A sum of squares for spinless fermions on a graph of five sites and seven bonds

The c are fermion operators, and n = c†c. There are N particles. Enclose the lowest eigenvalue E₀ of
  H = 2n₁n₂ + 2n₁n₃ + 2n₁n₄ + 2n₂n₅ − 2n₃n₄ + 2n₃n₅ + 2n₄n₅ + (2c†₁c₂ + c†₁c₃ + c†₁c₄ + 2c†₂c₅ + 2c†₃c₄ + c†₃c₅ + c†₄c₅ + h.c.); N = 3

The aim is to write the energy as a constant plus squares A†A, whose means cannot be negative. H is unchanged by complex conjugation and the site permutations (1 5) and (3 4). Average the ground state over the group that these generate, and write ≃ between operators that then have equal means. Then H ≃ 8c†₁c₂ + 8c†₁c₃ + 4c†₃c₄ + 4n₁n₂ + 8n₁n₃ − 2n₃n₄. Take
  A₁ = 4n₁c₂ + 3n₁c₃ + 3n₁c₄
    A₁†A₁ = 16n₁n₂ + 9n₁n₃ + 9n₁n₄ + (12n₁c†₂c₃ + 12n₁c†₂c₄ + 9n₁c†₃c₄ + h.c.) ≃ 16n₁n₂ + 18n₁n₃ + 48n₁c†₂c₃ + 18n₁c†₃c₄
  A₂ = 3 − 3n₁ + 10n₅ + 6c†₂c₁ + 6c†₄c₁ + 4c†₅c₂ + 2c†₅c₃ + 2c†₅c₄ (a G condition, as squares of one-body operators are called)
    A₂†A₂ = 9 + 63n₁ + 16n₂ + 4n₃ + 4n₄ + 160n₅ − 36n₁n₂ − 36n₁n₄ − 60n₁n₅ − 16n₂n₅ − 4n₃n₅ − 4n₄n₅ + (18c†₁c₂ + 18c†₁c₄ + 8c†₂c₃ + 8c†₂c₄ + 52c†₂c₅ + 4c†₃c₄ + 26c†₃c₅ + 26c†₄c₅ − 36n₁c†₂c₄ − 12n₁c†₂c₅ − 6n₁c†₃c₅ − 6n₁c†₄c₅ + 60n₅c†₁c₂ + 60n₅c†₁c₄ − 8n₅c†₂c₃ − 8n₅c†₂c₄ − 4n₅c†₃c₄ + 12c†₁c†₅c₃c₂ − 12c†₁c†₅c₄c₂ − 12c†₁c†₅c₄c₃ + h.c.) ≃ 9 + 223n₁ + 16n₂ + 8n₃ + 140c†₁c₂ + 140c†₁c₃ + 32c†₂c₃ + 8c†₃c₄ − 52n₁n₂ − 44n₁n₃ − 60n₁n₅ − 104n₁c†₂c₃ + 96n₁c†₂c₅ − 8n₁c†₃c₄ + 96n₁c†₃c₅
  A₃ = 8n₅ + 11c†₄c₃ − 7n₃n₅
    A₃†A₃ = 121n₃ + 64n₅ − 121n₃n₄ − 63n₃n₅ + (88n₅c†₃c₄ + h.c.) ≃ 64n₁ + 121n₃ − 63n₁n₃ − 121n₃n₄ + 176n₁c†₃c₄
  A₄ = 5c†₁c†₃ − c†₁c†₄ − c†₁c†₅ (a Q condition, as squares of pairs c†c† are called)
    A₄†A₄ = 27 − 27n₁ − 25n₃ − n₄ − n₅ + 25n₁n₃ + n₁n₄ + n₁n₅ + (5c†₃c₄ + 5c†₃c₅ − c†₄c₅ − 5n₁c†₃c₄ − 5n₁c†₃c₅ + n₁c†₄c₅ + h.c.) ≃ 27 − 28n₁ − 26n₃ + 8c†₁c₃ + 10c†₃c₄ + 26n₁n₃ + n₁n₅ − 10n₁c†₃c₄ − 8n₁c†₃c₅
  A₅ = 8c†₁c†₂ + c†₁c†₄ − 3c†₁c†₅ (a Q condition)
    A₅†A₅ = 74 − 74n₁ − 64n₂ − n₄ − 9n₅ + 64n₁n₂ + n₁n₄ + 9n₁n₅ − (8c†₂c₄ − 24c†₂c₅ − 3c†₄c₅ − 8n₁c†₂c₄ + 24n₁c†₂c₅ + 3n₁c†₄c₅ + h.c.) ≃ 74 − 83n₁ − 64n₂ − n₃ + 48c†₁c₂ + 6c†₁c₃ − 16c†₂c₃ + 64n₁n₂ + n₁n₃ + 9n₁n₅ + 16n₁c†₂c₃ − 48n₁c†₂c₅ − 6n₁c†₃c₅
  (Σn − 3) ≃ −3 + 2n₁ + n₂ + 2n₃, whose mean is 0
Let W = 3A₁†A₁ + 2A₂†A₂ + A₃†A₃ + 22A₄†A₄ + 4A₅†A₅ + 219(Σn − 3), and compare it with the energy term by term:
operator | coefficient in W | in 60H
c†₁c₂ | 2·140 + 4·48 = 472 | 480
c†₁c₃ | 2·140 + 22·8 + 4·6 = 480 | 480
c†₃c₄ | 2·8 + 22·10 = 236 | 240
n₁n₂ | 3·16 + 2·(−52) + 4·64 = 200 | 240
n₁n₃ | 3·18 + 2·(−44) − 63 + 22·26 + 4 = 479 | 480
n₃n₄ | −121 | −120
n₁c†₂c₃ | 3·48 + 2·(−104) + 4·16 = 0 | 0
n₁c†₃c₄ | 3·18 + 2·(−8) + 176 + 22·(−10) = −6 | 0
n₁ | 2·223 + 64 + 22·(−28) + 4·(−83) + 219·2 = 0 | 0
n₁n₅ | 2·(−60) + 22 + 4·9 = −62 | 0
n₁c†₂c₅ | 2·96 + 4·(−48) = 0 | 0
n₁c†₃c₅ | 2·96 + 22·(−8) + 4·(−6) = −8 | 0
n₂ | 2·16 + 4·(−64) + 219 = −5 | 0
c†₂c₃ | 2·32 + 4·(−16) = 0 | 0
n₃ | 2·8 + 121 + 22·(−26) + 4·(−1) + 219·2 = −1 | 0
1 | 2·9 + 22·27 + 4·74 + 219·(−3) = 251 | 0
So 60H ≃ W − 251 + 5n₂ + n₃ + 8c†₁c₂ + 4c†₃c₄ + 40n₁n₂ + n₁n₃ + 62n₁n₅ + n₃n₄ + 6n₁c†₃c₄ + 8n₁c†₃c₅. As ⟨W⟩ ≥ 0 and products of n's have means in [0, 1] and the other terms in [−½, ½], E₀ ≥ (−251 − 4 − 2 − 3 − 4)/60 = −22/5 = −4.4.

For an upper bound, take the state (unnormalized; a ket lists its sites' occupations, and its own creation operators stand in the order of those sites):
  |11100⟩ − |11010⟩ + 2|10110⟩ − 6|01110⟩ + |01101⟩ − |01011⟩ + 2|00111⟩ on sites 1, 2, 3, 4 and 5, with ⟨c†₁c₂⟩ = ⟨c†₂c₅⟩ = −1/4, ⟨c†₁c₃⟩ = ⟨c†₁c₄⟩ = ⟨c†₃c₅⟩ = ⟨c†₄c₅⟩ = −1/8, ⟨c†₃c₄⟩ = −1/24, ⟨n₁n₂⟩ = ⟨n₂n₅⟩ = 1/24, ⟨n₁n₃⟩ = ⟨n₁n₄⟩ = ⟨n₃n₅⟩ = ⟨n₄n₅⟩ = 5/48, ⟨n₃n₄⟩ = 11/12
This gives 8·(−1/4) + 8·(−1/8) + 4·(−1/24) = −19/6 from the hopping and 4·(1/24) + 8·(5/48) − 2·(11/12) = −5/6 from the interaction. So ⟨H⟩ = −4.

Hence −4.4 ≤ E₀ ≤ −4, a gap of 13% of the energy that the trial state gains by hopping (3.167). Numerically (uncertified) E₀ ≈ −4.0000, so the lower bound has all of the slack. Of the unrounded lower bound's slack in the ground state, in shares rounded to add up, the squares in turn hold 2%, 1%, 12%, 8%, under 1%, and the leftover terms 77%.